A one-dimensional cluster ABCD with contact forces

The real line holds one particle A of mass 2, one particle B of mass 2, one particle C of mass 1 and one particle D of mass 1. H = Σpᵢ²/2mᵢ + Σgᵢⱼδ(xᵢ − xⱼ) over six pairs (ħ = 1), where g(AB) = 0, g(AC) = −3, g(AD) = −2, g(BC) = −1, g(BD) = −2 and g(CD) = −1. Is ABCD stable, and where is the bottom E of its spectrum?

Decimal bounds, including those on the margin of stability, are rounded outwards (lower ones down, upper ones up). Percentages come from the printed bounds.

A pair of reduced mass μ has the cusp exp(−κ|x|), with κ = −μg: κ(AB) = 0 × 1 = 0, κ(AC) = 3 × 2/3 = 2, κ(AD) = 2 × 2/3 = 4/3, κ(BC) = 1 × 2/3 = 2/3, κ(BD) = 2 × 2/3 = 4/3 and κ(CD) = 1 × 1/2 = 1/2. So AC is bound at −½ × 2 × 3 = −3, AD is bound at −½ × 4/3 × 2 = −4/3, BC is bound at −½ × 2/3 × 1 = −1/3, BD is bound at −½ × 4/3 × 2 = −4/3 and CD is bound at −½ × 1/2 × 1 = −1/4.

Hall–Post: the internal kinetic energy is the sum of the pairs' relative ones with weights (mᵢ + mⱼ)/6, and each weight divides that pair's energy. That gives E ≥ −3/(1/2) − (4/3)/(1/2) − (1/3)/(1/2) − (4/3)/(1/2) − (1/4)/(1/3) = −51/4 = −12.7500.

Barta: E is at least the least Hψ/ψ of any positive ψ. The product ψ of the six cusps cancels every δ, and decays in each gap at the rate a = Σκ of the pairs spanning it. With vᵢ = −∂ᵢ ln ψ/mᵢ, the twelve orderings up to reflection have
ordering | a | v | Hψ/ψ = −Σ½mv² | probability
ABCD | 10/3, 16/3, 19/6 | −5/3, −1, 13/6, 19/6 | −401/36 | 0.0416
ABDC | 10/3, 16/3, 19/6 | −5/3, −1, 13/6, 19/6 | −401/36 | 0.0416
ACBD | 10/3, 5/2, 19/6 | −5/3, 5/6, −1/3, 19/6 | −33/4 | 0.0888
ACDB | 10/3, 5/2, 2 | −5/3, 5/6, 1/2, 1 | −17/4 | 0.1406
ADBC | 10/3, 23/6, 19/6 | −5/3, −1/2, 1/3, 19/6 | −289/36 | 0.0579
ADCB | 10/3, 23/6, 2 | −5/3, −1/2, 11/6, 1 | −67/12 | 0.0917
BACD | 2, 16/3, 19/6 | −1, −5/3, 13/6, 19/6 | −401/36 | 0.0694
BADC | 2, 16/3, 19/6 | −1, −5/3, 13/6, 19/6 | −401/36 | 0.0694
BCAD | 2, 23/6, 19/6 | −1, −11/6, 1/3, 19/6 | −281/36 | 0.0965
BDAC | 2, 5/2, 19/6 | −1, −1/2, −1/3, 19/6 | −25/4 | 0.1480
CABD | 19/6, 5/2, 19/6 | −19/6, 1/3, −1/3, 19/6 | −41/4 | 0.0935
CBAD | 19/6, 23/6, 19/6 | −19/6, −1/3, 1/3, 19/6 | −41/4 | 0.0610
The least value, in ABCD, ABDC, BACD and BADC, proves E ≥ −401/36 ≥ −11.1389. The probabilities go as 1/Πa, and averaging with their unrounded values gives E ≤ −8331/1036 ≤ −8.0415.

The v need not be a gradient. Squaring ∂ᵢ + mᵢvᵢ proves E ≥ −max Σ½mv² whenever the separation speeds of two neighbours, before and after their exchange, add up to at least −2g: 0 for AB, 6 for AC, 4 for AD, 2 for BC, 4 for BD and 2 for CD. The optimum rounds to this, with v reversed and negated in mirror images.
ordering | v | Σ½mv²
ABCD | −1.41, −0.92, 1.81, 2.83 | 8.477
ABDC | −1.37, −0.95, 1.84, 2.82 | 8.4484
ACBD | −1.96, 0.82, 0.09, 2.92 | 8.4491
ACDB | −2.28, 0.62, 0.53, 1.7 | 8.42105
ADBC | −1.88, −0.53, 0.68, 2.93 | 8.4297
ADCB | −2.17, −0.36, 1.73, 1.48 | 8.46055
BACD | −0.92, −1.41, 1.9, 2.75 | 8.42075
BADC | −0.95, −1.37, 1.74, 2.89 | 8.46925
BCAD | −1.29, −1.92, 0.77, 2.96 | 8.481
BDAC | −1.6, −0.64, 0.25, 3.35 | 8.43855
CABD | −2.94, 0.28, −0.21, 2.83 | 8.44875
CBAD | −2.88, −0.25, 0.24, 2.89 | 8.44335
In CABD, for instance, CA has 3.22 + 2.78 = 6 with ACBD, AB has −0.49 + 0.49 = 0 with CBAD and BD has 3.04 + 0.96 = 4 with CADB. Hence E ≥ −8.481.

For an upper bound, let the rate in a gap depend freely on the two groups that it separates: a = 3.7 for A–BCD, 2.5 for B–ACD, 3.1 for C–ABD, 3 for D–ABC, 5 for AB–CD, 3 for AC–BD and 4.2 for AD–BC.
ordering | probability, rounded to sum to 1 | v | Σ½mv² | contacts Σga
ABCD | 0.0535 | −1.85, −0.65, 2, 3 | 10.35 | −5 − 3 = −8
ABDC | 0.0518 | −1.85, −0.65, 1.9, 3.1 | 10.46 | −10 − 3.1 = −13.1
ACBD | 0.0892 | −1.85, 0.7, 0, 3 | 8.168 | −11.1 − 3 − 6 = −20.1
ACDB | 0.1070 | −1.85, 0.7, 0.5, 1.25 | 5.355 | −11.1 − 3 − 5 = −19.1
ADBC | 0.0617 | −1.85, −0.5, 0.55, 3.1 | 8.655 | −7.4 − 8.4 − 3.1 = −18.9
ADCB | 0.0765 | −1.85, −0.5, 1.7, 1.25 | 6.555 | −7.4 − 4.2 − 2.5 = −14.1
BACD | 0.0792 | −1.25, −1.25, 2, 3 | 9.625 | −15 − 3 = −18
BADC | 0.0766 | −1.25, −1.25, 1.9, 3.1 | 9.735 | −10 − 3.1 = −13.1
BCAD | 0.0943 | −1.25, −1.7, 0.6, 3 | 7.868 | −2.5 − 12.6 − 6 = −21.1
BDAC | 0.1277 | −1.25, −0.5, −0.05, 3.1 | 6.495 | −5 − 6 − 9.3 = −20.3
CABD | 0.1065 | −3.1, 0.05, 0, 3 | 9.308 | −9.3 − 6 = −15.3
CBAD | 0.0760 | −3.1, −0.55, 0.6, 3 | 9.968 | −3.1 − 6 = −9.1
The unrounded entries give E ≤ −8.2597, and sums of 3, 8 and 24 such functions give −8.2904, −8.3224 and −8.3296 (0.68 s).

Against E ≤ −8.3296, relative gaps are 53% for Hall–Post, 34% for Barta and 1.4% for the unrounded v, whose bound is −8.4486 (20 ms). Uncertified, the optimum's multipliers (and the trial state) give probability 0.105 (0.120) to BDAC, 0.119 (0.108) to CABD and 0.095 (0.097) to BCAD, the trial state's three likeliest orderings, while ⟨δ⟩ is 1.24 (1.37) for AB, 2.26 (2.25) for AC, 1.86 (1.82) for AD, 1.43 (1.41) for BC, 1.76 (1.71) for BD and 1.45 (1.43) for CD.

The same bound on the fragments gives thresholds of at least −5.4678 for B + ACD, −13/3 for AC + BD, at least −3.5395 for D + ABC, at least −3.0558 for C + ABD, at least −2.3705 for A + BCD, −5/3 for AD + BC and −1/4 for AB + CD. So ABCD is stable, by at least 2.8618, or about 34% of |E|.